Heat-bath dynamics of the paths of a 3-state Markov chain

A doubly infinite sequence of the letters a, b, c is a stationary Markov chain, whose transition matrix is [[1,1,1], [2,1,0], [2,0,1]]/3. At rate 1 each site is redrawn given all the others. Bound the generator's gap Δ in equilibrium.

All bounds are rounded outwards (lower ones down, upper ones up). The percentage width comes from the printed bounds, as does the percentage after “at least”, which is rounded down.

Minus the generator is H = Σhᵢ, with projectors hᵢ = 1 − (conditional average over site i). In each context, with a dot for that site, the odds of a:b:c are
1:2:2 in a·a
1:1:0 in a·b b·a
1:0:1 in a·c c·a
2:1:0 in b·b
2:0:1 in c·c
Elsewhere its value is forced.
The moves connect all fillings of 2 or more sites, so only constants are invariant.

Path coupling gives Δ ≥ κ if a one-site difference between two copies always heals faster, by κ, than it spreads. The same update rule extends to forbidden configurations, so the copies may pass through those. The difference heals at rate 1, and spreads at the total variation by which it shifts a neighbour's law. When the site beyond is a, b, c, that is:
difference | either side | worst total
a/b | 2/5, 1/6, 1/2 | 1
a/c | 2/5, 1/2, 1/6 | 1
b/c | 1/2, 1/3, 1/3 | 1
So κ = 1 − 1 = 0, which fails.

On 2 free sites (in parentheses) between fixed ones, the nonzero blocks of H are
a(aa,ab,ac,ba,bb,ca,cc)a: [[16,−4,−4,−4,0,−4,0], [−2,11,−4,0,−5,0,0], [−2,−4,11,0,0,0,−5], [−2,0,0,11,−5,−4,0], [0,−5,0,−5,10,0,0], [−2,0,0,−4,0,11,−5], [0,0,−5,0,0,−5,10]]/10, eigenvalues 0, 1/2, 7/10, 13/10, 3/2, …
a(aa,ab,ba,bb,ca)b (and 3 more with this spectrum): [[39,−15,−12,0,−12], [−15,30,0,−15,0], [−6,0,28,−10,−12], [0,−15,−20,35,0], [−6,0,−12,0,18]]/30, characteristic polynomial x(x − 1)(x − 2)(60x² − 120x + 49), eigenvalues 0, (30 − √165)/30, 1, (30 + √165)/30, 2
b(aa,ab,ba,bb)b (and 1 more with this spectrum): [[6,−3,−3,0], [−3,5,0,−2], [−3,0,5,−2], [0,−4,−4,8]]/6, eigenvalues 0, 5/6, 7/6, 2
b(aa,ac,ba)c (and 1 more with this spectrum): [[2,−1,−1], [−1,1,0], [−1,0,1]]/2, eigenvalues 0, 1/2, 3/2

A short certificate, checked exactly, is M = 0.5{h₁,h₂} + 0.5{h₂,h₃} + {h₁,h₃} + ΣᵢΣ_P aᵢ(P) Pᵢ ≥ 0, where h = ΣP, with one projector P for each context:
context | a₁, a₂, a₃ | 1 − Σa
a·a, b·b, c·c | 0.2, 0.35, 0.17 | 0.28
a·b, a·c | 0.1, 0.45, 0.17 | 0.28
b·a, c·a | 0.2, 0.45, 0.07 | 0.28
The anticommutators have total weight 1 at each distance up to 2, as in H², and farther terms commute and have products ≥ 0. So the translates of M add up to at most H² − 0.28H, and Δ ≥ 0.28.

The transfer matrix on a, b, c is [[1,1,1], [2,1,0], [2,0,1]]/3. From (3x + 1)(3x − 1)(x − 1) = 0 its top eigenvalue is 1, with left vector (2, 1, 1) and right (1, 1, 1). So P(aa) = 1/6, P(ab) = 1/6, P(ac) = 1/6, P(ba) = 1/6, P(bb) = 1/12, P(ca) = 1/6, P(cc) = 1/12.

Upper bounds. A test function Σₓe^(ikx)uₓ gives Δ ≤ f/S, its Dirichlet form over its variance, per site. Below, [w] is 1 where the string w occurs and 0 elsewhere. For u = [b] − [c] at k = 0, f sums probability × rate × |change|² over one direction of each move that contributes: a(b→a)a 1/9 × 1/5 × 1; a(b→a)b 1/18 × 1/2 × 1; a(c→a)a 1/9 × 1/5 × 1; a(c→a)c 1/18 × 1/2 × 1; a(c→b)a 1/9 × 2/5 × 4; b(b→a)a 1/18 × 1/2 × 1; b(b→a)b 1/36 × 2/3 × 1; c(c→a)a 1/18 × 1/2 × 1; c(c→a)c 1/36 × 2/3 × 1. S is the Fourier sum of the covariances at all distances. The best few distinct bounds from each length of string, with k the best multiple of π/2 or π/3 for each u:
u | mean | covariance at distance 0, 1, … | k | S | f | Δ ≤
[a] | 1/2 | 1/4, −1/12, 1/36 | π | 1/2 | 26/135 | 52/135
[b] | 1/4 | 3/16, 1/48, 1/48 | 0 | 9/32 | 19/135 | 0.501
[a] − [b] | 1/4 | 11/16, −7/48, 11/144 | π | 19/16 | 71/135 | 0.443
[b] − [c] | 0 | 1/2, 1/6, 1/18 | 0 | 1 | 10/27 | 10/27
[ab] | 1/6 | 5/36, −1/36, 1/108 | 0 | 7/72 | 23/270 | 92/105
[bb] | 1/12 | 11/144, 1/48, 1/432 | 0 | 37/288 | 7/54 | 112/111
[aba] | 1/9 | 8/81, −1/81, 1/81 | π | 13/81 | 176/1215 | 176/195
[bac] | 1/18 | 17/324, −1/324, −1/324 | π | 19/324 | 43/810 | 86/95
Optimizing u on 2, 3, 4, 5, 6 sites (4, 10, 24, 58, 140 parameters, 0.2 s) gives Δ ≤ 10/27, 0.35118, 0.35101, 0.35100, 0.35100 at k = 0.

Lower bounds. Let εₘ be the least nonzero level of m consecutive terms with the worst fixed boundary. Terms more than 1 apart commute, so their products are ≥ 0, and ‖h‖ ≤ 1. Squaring the block and adding its translates, as Knabe did, then gives Δ ≥ (mεₘ − 1)/(m − 1). Gosset and Mozgunov's weights j(m + 1 − j) on the terms give (28/27)(ε₆ − 3/28) at m = 6. More flexibly, a semidefinite program makes Σᵢⱼhᵢhⱼ/(m − |i − j|) − γΣhᵢ/m + Y⊗1 − 1⊗Y ≥ 0 on the block, where Y acts on the excited states of m − 1 terms, within each class of strings that they connect. Over all translates Y cancels and only distant products are missing, so H² ≥ γH and Δ ≥ γ.
m | largest matrix | εₘ ≥ | that boundary | Knabe | Gosset–Mozgunov | unknowns in Y | γ | seconds
2 | 7 | 1/2 | a…a | none | none | 9 | none | 0.02
3 | 17 | 0.4509 | a…a | 0.176 | 0.209 | 79 | 0.319 | 0.07
4 | 41 | 0.4143 | a…a | 0.219 | 0.255 | 528 | 0.35056 | 0.3
5 | 99 | 0.3997 | a…a | 0.249 | 0.280 | 3244 | 0.35087 | 11
6 | 239 | 0.3876 | a…a | 0.265 | 0.290 | – | not run | 0.2

What mattered at m = 4. Each version of that inequality is limited by a worst block state (uncertified), whose products at distance 0, 1, … add up to about the best γ, in units of its energy. With Y = 0 it has 16, 34, 34, 16% of its energy on successive terms, whereas Y forces equal shares.
version | % of its energy in the leading contexts | products by distance | γ
Y = 0 | a·a: 60, a·b: 8, a·c: 8, b·a: 8, the rest: 16 | 1.000, −0.812, 0.056, 0.0001 | 0.243
no products beyond distance 1 | a·a: 53, a·b: 9, a·c: 9, b·a: 9, the rest: 20 | 1.000, −0.793 | 0.206
full | a·a: 58, a·b: 8, a·c: 8, b·a: 8, the rest: 18 | 1.000, −0.705, 0.055, 0.0003 | 0.35056

So 0.35087 ≤ Δ ≤ 0.35100, a width of 0.037% of the upper bound. The level ε₆ exceeds Δ by at least 10%.